Sum-rule bounds on the π polarizability of 3-cyanopyrrole

3-Cyanopyrrole, C₅H₄N₂, is the planar ring NH–CH–C(CN)–CH–CH, numbered 1 to 5 in that order, with C6–N7 on C3. The ring atoms lie on a circle in the yz plane, with z pointing from its centre to N1 and numbers increasing from +z towards +y, and outside bonds are radial. It has N1–C2 = 1.36, C2–C3 = 1.39, C3–C4 = 1.43, C4–C5 = 1.38, C5–N1 = 1.37, C3–C6 = 1.42, C6–N7 = 1.16, N–H = 1.01 and C–H = 1.09 Å. Ĥ is the Coulomb Hamiltonian of 8 π electrons (40 more are frozen) in 7 orbitals: π₁² π₂² π₃² π₄² of Hartree–Fock (RHF) in cc-pVDZ, and the 3 virtual π combinations closest to the STO-3G space. Its rounded integrals define a finite-basis problem, not the continuum one. Energies are in Eh, with totals counted from E(RHF) = −300.572 Eh. The Fock levels are π₁ −0.604 (44% on N1), π₂ −0.489 (41% on C6), π₃ −0.367 (34% on C4), π₄ −0.323 (33% each on C2 and C5), π₅ 0.223 (39% on C2), π₆ 0.286 (42% on C5) and π₇ 0.444 (35% on C6). Percentages are uncertified weights of orbitals on atoms and, below, of vectors in excitations i → a of the RHF determinant (only the largest are listed).

ψ is the lowest of 490 ¹A′ states (in Cs). An excited state n, at ω above it, has strength s = |⟨n|Z|ψ⟩|², where Z sums the electrons' coordinates. Bound α_zz = 2Σs/ω, and likewise α_yy, in atomic units, from the sums m_k = Σsωᵏ, which are expectation values in ψ, and a sharp floor under ω. Bounds are rounded outwards. Widths are taken from the printed bounds; other table entries, intermediate steps and diagnostics use unrounded values.

Z takes ψ into 489 excited ¹A′ states, as 33% π₃ → π₅, 25% π₄ → π₅ and 16% π₄ → π₆. The lowest (28% π₃ → π₅) has ω ≥ Δ = 0.305. Both ψ and Δ come from an untimed diagonalization, and are then verified. The sums are m₀ = 5.75659, m₁ = 2.49226, m₂ = 1.12941 and m₃ = 0.545339. Putting every ω at Δ gives Unsöld's α_zz ≤ 2m₀/Δ = 11.513/0.305 ≈ 37.8. The mean is a₁ = m₁/m₀ = 0.43294, so by convexity α_zz ≥ 11.513/0.43294 ≈ 26.5. With the variance b₁² = m₂/m₀ − a₁² ≈ 0.00876, the worst case is a 2×2 matrix with elements a₁, b₁ and a* that has one level at Δ. That needs a* = 0.305 + 0.00876/(0.43294 − 0.305) ≈ 0.3735, so α_zz ≤ 11.513/(0.43294 − 0.00876/0.3735) ≈ 28.2. From m₃ the true element is a₂ ≈ 0.6852, and 11.513/(0.43294 − 0.00876/0.6852) ≈ 27.40 is a lower bound again. In general the sums through m_2k fix k Lanczos steps, and α_zz = 2m₀/(a₁ − b₁²/(a₂ − b₂²/…)). As the derivatives of 1/ω alternate in sign, this is too low when cut off after a_k (Gauss), and too high when closed by the a* that puts a pole at Δ (Radau):
k | a_k | b_k | a* | α_zz ≥ | ≤ | width/middle
1 | 0.4329 | 0.09358 | 0.3735 | 26.5 | 28.2 | 6.2%
2 | 0.6852 | 0.2511 | 0.5072 | 27.40 | 27.59 | 0.69%
3 | 1.059 | 0.3695 | 0.5524 | 27.481 | 27.509 | 0.10%
4 | 1.140 | 0.4953 | 0.7222 | 27.4927 | 27.4986 | 0.021%

The 4 steps take 2 ms. At k = 2, Gauss puts the rounded strengths 5.190 at 0.402 and 0.567 at 0.716, and Radau 1.001 at 0.305, 4.585 at 0.444 and 0.170 at 0.876. The uncertified spectrum's main lines are 1.42 at 0.354 (51% π₄ → π₅), 2.55 at 0.408 (49% π₄ → π₆) and 0.747 at 0.435 (58% π₃ → π₆). Radau's pole at Δ gives 24% of its bound, but the real level only 0.051% of α_zz. The upper side has 49% of the unrounded slack. The oscillator strengths sum to 2m₁ = 4.98, against 8 active electrons.

Y takes ψ into 489 excited ¹A′ states, as 32% π₄ → π₆, 28% π₃ → π₅ and 10% π₃ → π₆. The lowest (28% π₃ → π₅) has ω ≥ Δ = 0.305. Here m₀ = 3.901, so α_yy ≤ 7.802/0.305 ≈ 25.6, and then:
k | a_k | b_k | a* | α_yy ≥ | ≤ | width/middle
1 | 0.4526 | 0.08981 | 0.3596 | 17.23 | 18.14 | 5.1%
2 | 0.7864 | 0.3099 | 0.5301 | 17.63 | 17.77 | 0.79%
3 | 1.082 | 0.3583 | 0.5374 | 17.688 | 17.707 | 0.11%

By each table's last row, the difference α_zz − α_yy lies in [9.7857, 9.8106], and its sign is settled at k = 1. At a frequency ν < 0.305, 2/ω becomes 1/(ω − ν) + 1/(ω + ν). At k = 4, the ν² coefficient of α_zz lies in [167.60, 168.37], and α_zz(ν) in:
ν | k = 1 | k = 2 | k = 4
0.091 | [27.8, 30.0] | [28.82, 29.14] | [28.958, 28.974]
0.18 | [32.1, 37.4] | [33.9, 35.2] | [34.365, 34.465]
0.27 | [43.5, 81.9] | [48.8, 63.5] | [50.8, 53.6]